A ladder of bounds on the lowest ¹A′ and ³A′ levels of LiH₂³⁺ (isosceles triangle with apex angle 45°, R = 1.25 bohr)

Two electrons move in the continuum around fixed nuclei: Li and H(2) are each a distance R from H(1), at an angle of 45°, where R = 1.25. In atomic units Ĥ = h₁ + h₂ + 1/r₁₂, with h = −∇²/2 − 3/r_Li − 1/r_H(1) − 1/r_H(2). Energies omit the nuclear repulsion, 3/0.9567 + 1/1.25 + 3/1.25 ≈ 6.336. The point group is Cs, with Li at (0.37, 0, 0), H(1) at (−0.73, −0.60, 0) and H(2) at (−0.38, 0.60, 0). In each of the sectors ¹A′ (totally symmetric) and ³A′, the levels are E₀ ≤ E₁ ≤ …, with each multiplet counted once. Enclose E₀.

Bounds are rounded outwards (lower ones and ρ down, upper ones up). Percentage gaps come from the printed numbers.

The simplest bound unites the centres. With the hydrogen-like g_A = −∇²/2 − 5/r_A, h = (3/5)g_Li + (1/5)g_H(1) + (1/5)g_H(2), so dropping the repulsion and filling each g's shells gives at least −25 for singlets (1s²) and −15.625 for triplets (1s 2s). The states of h below −0.98 are counted by the eigenvalues above 1 of its Birman–Schwinger kernel. Expanding that in 1518 Sturmians, with a bound on the rest, shows that eigenvalue number 15 is at most 0.924, so there are only 14: 10×a′ + 4×a″. Gaussian orbitals |i⟩ approximate those, and 11×a′ + 4×a″ more allow for correlation. Bounds on their residuals prove h ≥ Σ eᵢ|i⟩⟨i| − 0.98(1 − P), where P projects on all 29. These are the main ones used below, with their radius about the centre of charge, their mean inverse distance from each kind of centre (which shows where they sit) and their e:

orbital | √⟨r²⟩ | ⟨1/r_Li⟩ | ⟨1/r_H(1)⟩ | ⟨1/r_H(2)⟩ | e
1a′ | 0.648 | 2.96 | 0.84 | 1.12 | −6.390
2a′ | 1.16 | 1.12 | 1.21 | 1.23 | −3.207
3a′ | 1.29 | 0.94 | 0.97 | 1.08 | −2.772
4a′ | 1.9 | 0.88 | 0.51 | 0.59 | −2.129
5a′ | 2.1 | 0.63 | 0.70 | 0.61 | −1.510
6a′ | 2.3 | 0.56 | 0.59 | 0.60 | −1.445

¹A′ has 21·22/2 (a′⊗a′) + 8·9/2 (a″⊗a″) = 267 configurations. ³A′ has 21·20/2 (a′⊗a′) + 8·7/2 (a″⊗a″) = 238 configurations. Without repulsion a configuration has its bare energy, the sum of its e. A state with an electron outside P is only known to lie above −6.390 − 0.98 = −7.370, a ceiling on every bound from these orbitals. Bazley's projection restores part of the repulsion: by Cauchy–Schwarz, 1/r₁₂ is at least the operator that is (Q r₁₂ Q)⁻¹ on a set Q of configurations and 0 elsewhere, so that replacement lowers every level.

Alone in Q, a configuration is lifted by 1/⟨r₁₂⟩, which is less than its true ⟨1/r₁₂⟩, while the others stay at their bare energies. The lowest few are:

sector | configuration | bare | ⟨r₁₂⟩ | bare + 1/⟨r₁₂⟩ | ⟨1/r₁₂⟩
¹A′ | (1a′)² | −6.390 − 6.390 = −12.780 | 0.7325 | −11.41 | 1.86
¹A′ | 1a′ 2a′ | −6.390 − 3.207 = −9.597 | 1.238 | −8.79 | 1.12
¹A′ | 1a′ 3a′ | −6.390 − 2.772 = −9.162 | 1.288 | −8.39 | 1.00
¹A′ | 1a′ 4a′ | −6.390 − 2.129 = −8.519 | 1.675 | −7.92 | 0.837
¹A′ | 1a′ 5a′ | −6.390 − 1.510 = −7.900 | 2.035 | −7.41 | 0.633
³A′ | 1a′ 2a′ | −6.390 − 3.207 = −9.597 | 1.395 | −8.88 | 0.832
³A′ | 1a′ 3a′ | −6.390 − 2.772 = −9.162 | 1.422 | −8.46 | 0.824
³A′ | 1a′ 4a′ | −6.390 − 2.129 = −8.519 | 1.725 | −7.94 | 0.686
³A′ | 1a′ 5a′ | −6.390 − 1.510 = −7.900 | 2.052 | −7.41 | 0.589
³A′ | 1a′ 6a′ | −6.390 − 1.445 = −7.835 | 2.352 | −7.41 | 0.519

With Q made of all configurations of the lowest orbitals (9.0 s in all), each sector's first two levels are bounded as follows:

orbitals | size of Q in ¹A′ | E₀ ≥ | E₁ ≥ | size of Q in ³A′ | E₀ ≥ | E₁ ≥
1 | 1 | −11.415 | −9.597 | 0 | −9.597 | −9.162
2 | 3 | −11.382 | −9.162 | 1 | −9.162 | −8.881
3 | 6 | −11.378 | −8.750 | 3 | −8.881 | −8.519
4 | 7 | −11.374 | −8.749 | 3 | −8.881 | −8.519
6 | 16 | −11.345 | −8.739 | 10 | −8.869 | −8.447
9 | 31 | −11.338 | −8.716 | 22 | −8.856 | −8.446
14 | 65 | −11.328 | −8.713 | 51 | −8.853 | −8.428
21 | 141 | −11.295 | −8.672 | 120 | −8.833 | −8.406
29 | 267 | −11.166 | −8.614 | 238 | −8.807 | −8.382

For a normalized ψ of K symmetrized correlated Gaussians, λ = ⟨Ĥ⟩ is an upper bound and r = (Ĥ − λ)ψ is the residual. If λ < ρ ≤ E₁, then (Ĥ − E₀)(Ĥ − ρ) ≥ 0, which gives Temple's E₀ ≥ λ − ‖r‖²/(ρ − λ). Even with half its kinetic energy, h is certified to stay above −11.3. So with T the electrons' kinetic energy and any s > 0, Ĥ + c ≥ (T + s)/2 for c = 22.6 + s/2. Dividing the product by Ĥ + c discounts the residual's short wavelengths, and gives the weighted bound E₀ ≥ λ − μ(ρ + c)/(ρ − λ) for a certified μ ≥ 2⟨r|(T + s)⁻¹|r⟩. Both norms are rounded up far enough to cover the rounding of λ.

¹A′ has ρ = −8.614, s = 5 and c = 25.1:

K | λ | ‖r‖² | μ | Temple's bound | weighted bound | seconds
4 | −10.983 | 24.9 | 0.163 | −21.5 | −12.118 | 0.07
8 | −11.046 | 18.4 | 0.0517 | −18.62 | −11.397 | 0.1
16 | −11.0652 | 8.05 | 0.0113 | −14.35 | −11.1413 | 0.3
32 | −11.0693 | 3.78 | 0.00173 | −12.61 | −11.0810 | 0.7
64 | −11.06999 | 1.44 | 0.000237 | −11.657 | −11.07159 | 1.9
128 | −11.070077 | 0.656 | 2.44×10⁻⁵ | −11.338 | −11.070241 | 7.0
256 | −11.0700852 | 0.331 | 2.99×10⁻⁶ | −11.205 | −11.0701053 | 26

In the last row ρ − λ = 2.4560852, so the weighted bound subtracts 2.99×10⁻⁶·16.486/2.4560852 ≤ 0.0000201.

³A′ has ρ = −8.382, s = 5 and c = 25.1:

K | λ | ‖r‖² | μ | Temple's bound | weighted bound | seconds
4 | −8.597 | 19.1 | 0.185 | −97.5 | −22.983 | 0.07
8 | −8.740 | 12.0 | 0.0935 | −42.3 | −13.107 | 0.2
16 | −8.781 | 8.87 | 0.0325 | −31.1 | −10.143 | 0.4
32 | −8.794 | 4.44 | 0.00636 | −19.6 | −9.053 | 0.8
64 | −8.7972 | 2.27 | 0.000919 | −14.27 | −8.8343 | 2.3
128 | −8.79757 | 0.904 | 0.000127 | −10.98 | −8.80268 | 7.1
256 | −8.797614 | 0.362 | 2.04×10⁻⁵ | −9.669 | −8.798435 | 25

In the last row ρ − λ = 0.415614, so the weighted bound subtracts 2.04×10⁻⁵·16.718/0.415614 ≤ 0.000821.

Here are the lower bounds together. In brackets is each one's gap to the best upper bound, relative to the ionization energy (the ion's ground energy, from a separate trial function, less this level's upper bound: −6.389 + 11.070 = 4.681 for ¹A′, −6.389 + 8.797 = 2.408 for ³A′).

method | ¹A′ | ³A′
united centres | −25 (298%) | −15.625 (284%)
bare | −12.780 (37%) | −9.597 (33%)
Bazley, one configuration | −11.415 (7.4%) | −9.162 (15%)
Bazley, 29 orbitals | −11.166 (2.0%) | −8.807 (0.39%)
Temple | −11.205 (2.9%) | −9.669 (36%)
weighted | −11.0701053 (0.00043%) | −8.798435 (0.034%)
E₀ ∈ | [−11.0701053, −11.0700852] | [−8.798435, −8.797614]

³A′ − ¹A′ is in [2.2716502, 2.2724913], and the first row whose bound on ³A′ proves that order is "bare". Adding at least 6.335 for the centres puts ¹A′ above −4.736, at least 2.486 above separated ground-state Li⁺ + H⁺ + H⁺ (at most −(3 − 5/16)² ≤ −7.222, by a screened 1s² trial function). Adding at least 6.335 for the centres puts ³A′ above −2.464, at least 2.536 above separated ground-state Li²⁺ + H + H⁺ (−9/2 − 1/2 = −5). The lowest triplet is ³A′, as the same methods give ³A″ ≥ −8.089. The last trial functions have these means, which are not bounds (Σ runs over the electrons, and equivalent centres are averaged):

state | kinetic energy | r₁₂ | 1/r₁₂ | Σ1/r_Li | Σ1/r_H(1) | Σ1/r_H(2)
¹A′ | 7.314 | 0.856 | 1.564 | 5.321 | 1.712 | 2.272
³A′ | 6.559 | 1.52 | 0.764 | 3.950 | 2.044 | 2.225